Counting the levels of the soft-core Coulomb potential

In the continuum in three dimensions, H = −½∇² + V(r) in atomic units, with V(r) = −1/√(r² + 25). For E = −0.005, −0.009 and −0.02, limit the number N(ℓ) of levels below E with angular momentum ℓ, and the total Σ(2ℓ + 1)N(ℓ).

Limits and their constants are rounded outwards to the digits shown (lower ones down, upper ones up), before being turned into whole counts. The tables' limits and the percentages come from the printed numbers.

In t = ln r, N(ℓ) counts the levels of −d²/dt² − q below −λ², where λ = ℓ + ½ and q = r²(E − V)/0.5. At E = −0.005, q = 2r²/√(25 + r²) − 0.01r², which peaks at r ≈ 100 and vanishes at 200. As q ≤ 99.76 ≤ 10.5², only ℓ ≤ 9 can count (Hardy). Each nodal interval needs its own share of ∫q₊^p dt, where q₊ = max(q, 0) (Bargmann for p = 1, otherwise Glaser–Martin–Grosse–Thirring):
∫q₊ dt ≈ 190.13, times 1/2, gives N ≤ 95.07/λ
∫q₊² dt ≈ 13061, times 3/16, gives N ≤ 2449/λ³
∫q₊⁴ dt ≈ 8.9887×10⁷, times 945/8192, gives N ≤ 10370000/λ⁷
∫√q₊ dt ≈ 27.593, times 2/π, gives N ≤ 17.57, as V is monotonic (Calogero–Cohn)
Solvable wells in t, with y ∝ r^b, give both limits. Morse's c + A(2y − y²) has ⌈(√A − √(λ² − c))/|b| − ½⌉ levels. A negative count means none. Interval arithmetic proves:
(a) Aimed at ℓ = 0, y = r/100 allows q ≥ −3.01 + 100(2y − y²), so N ≥ ⌈9.500 − √(λ² + 3.01)⌉.
(b) Aimed at ℓ = 0, y = r/100 allows q ≤ 100(2y − y²), so N ≤ ⌈9.500 − λ⌉.
The table has the three integral limits that depend on λ, which are to be rounded down, and the lettered ones, which are to be rounded up. Then come the range that all the limits prove, Calogero and Cohn's included, and the true N from a validated node count.
ℓ | p=1 | p=2 | p=4 | (a) | (b) | proved | N
0 | 190.2 | 19600 | 1330000000 | 7.69 | 9.00 | 8–9 | 9
1 | 63.4 | 726 | 607000 | 7.20 | 8.00 | 8 | 8
2 | 38.1 | 157 | 17000 | 6.45 | 7.00 | 7 | 7
3 | 27.2 | 57.2 | 1620 | 5.59 | 6.00 | 6 | 6
4 | 21.2 | 26.9 | 278 | 4.67 | 5.00 | 5 | 5
5 | 17.3 | 14.8 | 68.2 | 3.73 | 4.00 | 4 | 4
6 | 14.7 | 8.92 | 21.2 | 2.77 | 3.00 | 3 | 3
7 | 12.7 | 5.81 | 7.77 | 1.80 | 2.00 | 2 | 2
8 | 11.2 | 3.99 | 3.24 | 0.82 | 1.00 | 1 | 1
9 | 10.1 | 2.86 | 1.49 | −0.16 | 0.00 | 0 | 0
The total, 285, is bracketed by 8 + 24 + 35 + 42 + 45 + 44 + 39 + 30 + 17 = 284 and 9 + 24 + 35 + 42 + 45 + 44 + 39 + 30 + 17 = 285. For ℓ ≤ 9, Bargmann alone allows 1873, and all the integrals 828. Numerically, as λ rises from ½, N drops at λ ≈ 0.549, 2.045, 3.269, 4.376, 5.428, 6.455, 7.471, 8.480 and 9.485. These have Σλ ≈ 47.558 and Σλ³ ≈ 2436.5, which are 50% and 99% of their Lieb–Thirring limits, 95.07 and 2449.

At E = −0.009, q = 2r²/√(25 + r²) − 0.018r², which peaks at r ≈ 56 and vanishes at 111. As q ≤ 55.11 ≤ 7.5², only ℓ ≤ 6 can count. The integrals are about 101.34, 3899.2, 8258900 and 19.566, so N ≤ 50.67/λ, 731.1/λ³, 952800/λ⁷ and 12.46.
(a) Aimed at ℓ = 0, y = r/56 allows q ≥ −3.3 + 58(2y − y²), so N ≥ ⌈7.115 − √(λ² + 3.3)⌉.
(b) Aimed at ℓ = 0, y = r/56 allows q ≤ 56(2y − y²), so N ≤ ⌈6.984 − λ⌉.
ℓ | p=1 | p=2 | p=4 | (a) | (b) | proved | N
0 | 101.4 | 5850 | 122000000 | 5.23 | 6.49 | 6–7 | 6
1 | 33.8 | 217 | 55800 | 4.75 | 5.49 | 5–6 | 5
2 | 20.3 | 46.8 | 1570 | 4.02 | 4.49 | 5 | 5
3 | 14.5 | 17.1 | 149 | 3.17 | 3.49 | 4 | 4
4 | 11.3 | 8.03 | 25.5 | 2.26 | 2.49 | 3 | 3
5 | 9.22 | 4.40 | 6.26 | 1.32 | 1.49 | 2 | 2
6 | 7.80 | 2.67 | 1.95 | 0.36 | 0.49 | 1 | 1
The total, 136, is bracketed by 6 + 15 + 25 + 28 + 27 + 22 + 13 = 136 and 7 + 18 + 25 + 28 + 27 + 22 + 13 = 140.

At E = −0.02, q = 2r²/√(25 + r²) − 0.04r², which peaks at r ≈ 25 and vanishes at 49.7. As q ≤ 24.04 ≤ 5.5², only ℓ ≤ 4 can count. The integrals are about 40.500, 689.99, 282070 and 11.784, so N ≤ 20.26/λ, 129.4/λ³, 32540/λ⁷ and 7.51.
(a) Aimed at ℓ = 0, y = r/25 allows q ≥ −3.65 + 27(2y − y²), so N ≥ ⌈4.696 − √(λ² + 3.65)⌉.
(b) Aimed at ℓ = 3, y = r/25 allows q ≤ 0.16 + 24(2y − y²), so N ≤ ⌈4.399 − √(λ² − 0.16)⌉.
(c) Aimed at ℓ = 0, y = r/28 allows q ≤ 25(2y − y²), so N ≤ ⌈4.500 − λ⌉.
ℓ | p=1 | p=2 | p=4 | (a) | (b) | (c) | proved | N
0 | 40.6 | 1040 | 4170000 | 2.72 | 4.10 | 4.00 | 3–4 | 3
1 | 13.6 | 38.4 | 1910 | 2.26 | 2.96 | 3.00 | 3 | 3
2 | 8.11 | 8.29 | 53.4 | 1.54 | 1.94 | 2.00 | 2 | 2
3 | 5.79 | 3.02 | 5.06 | 0.70 | 0.93 | 1.00 | 1 | 1
4 | 4.51 | 1.43 | 0.88 | −0.20 | −0.08 | 0.00 | 0 | 0
The total, 29, is bracketed by 3 + 9 + 10 + 7 = 29 and 4 + 9 + 10 + 7 = 30.

Where the rounded working above lands on a short decimal, the bound is taken one unit further out, to allow for the digits not shown.